Four particles with a power-law potential in one dimension: the lowest level of each permutation symmetry

Four particles of equal mass move in the one-dimensional continuum at zero total momentum, with H = Σpᵢ²/2m + Σv(rᵢⱼ) over 6 pairs and v(r) = √r. Units are ħ = m = 1. Functions of their positions are sorted by Young diagrams, from the symmetric [4] to the antisymmetric [1,1,1,1]. Bound the bottom E of the spectrum for each diagram. Which orderings follow?

Bounds and ranges are rounded outwards (lower ends down, upper ends up). Gaps come from the printed numbers.

Pairs. At zero total momentum H is the sum over pairs of ap² + v with a = 2/4 (Hall–Post), so an even pair is above that operator's lowest even level, and an odd pair above its lowest odd one. These are at least 0.922 and 1.596. On average, even pairs outnumber odd ones by the diagram's content, Σ(column − row).
Stars. H is also half the sum, over each choice of a central particle, of the others moving independently around it in ap² + v with a = 1/3 (Lévy-Leblond). They must fill its levels as if each column of the diagram were one kind of fermion. Let Fₙ be the sum of the lowest n, and F′ₙ the same for particles that must vanish at the centre, which see each odd level twice. A column of length n then contributes [(4 − n)Fₙ + nF′ₙ₋₁]/2. The lowest states are at or above 0.850, 1.471, 1.774 and 2.047.
diagram | content | even, odd pairs | pairs: E ≥ | star sum | stars: E ≥
[4] | 6 | 6, 0 | 5.532 | 6 F₁ | 5.100
[3,1] | 2 | 4, 2 | 6.880 | F₂ + F′₁ + 3 F₁ | 6.342
[2,2] | 0 | 3, 3 | 7.554 | 2 F₂ + 2 F′₁ | 7.584
[2,1,1] | −2 | 2, 4 | 8.228 | 0.5 F₃ + 1.5 F′₂ + 1.5 F₁ | 7.735
[1,1,1,1] | −6 | 0, 6 | 9.576 | 2 F′₃ | 9.978
Stars beat pairs for [2,2] and [1,1,1,1].

Upper bounds come from one determinant for each column, a product that has exactly that symmetry because the columns fill nested sets of oscillator orbitals, the lowest being exp(−r²/2s). With Q quanta, their internal kinetic energy is (Q + 1.5)/2s, and their potential energy is a sum of Talmi integrals Iₖ, the means of v in the densities r²ᵏ exp(−r²/2s). As v is concave in r², any tangent α + λr² lies above it, and that solvable problem bounds E from the same side (envelope theory). The gap to the best lower bound is relative to the trial state's kinetic energy.
diagram | Q | ⟨V⟩ | s | E ≤ | envelope: E ≤ | gap
[4] | 0 | 6I₀ | 0.672 | 5.583 | 6.530 | 4.6%
[3,1] | 1 | 4I₀ + 2I₁ | 0.894 | 6.995 | 8.010 | 8.2%
[2,2] | 2 | (11/4)I₀ + (5/2)I₁ + (3/4)I₂ | 1.07 | 8.169 | 9.164 | 36%
[2,1,1] | 3 | (15/8)I₀ + (33/8)I₁ − (15/8)I₂ + (15/8)I₃ | 1.24 | 9.095 | 10.133 | 48%
[1,1,1,1] | 6 | (475/64)I₁ − (159/16)I₂ + (465/32)I₃ − (175/16)I₄ + (315/64)I₅ | 1.63 | 11.472 | 12.430 | 65%

What follows. The bounds order 10 of the 10 pairs of diagrams, through chains of these steps: [4] is below [3,1]; [3,1] is below [2,2]; [2,2] is below [2,1,1]; [2,1,1] is below [1,1,1,1]. The step from [4] to [3,1] costs between 1.29 and 1.47.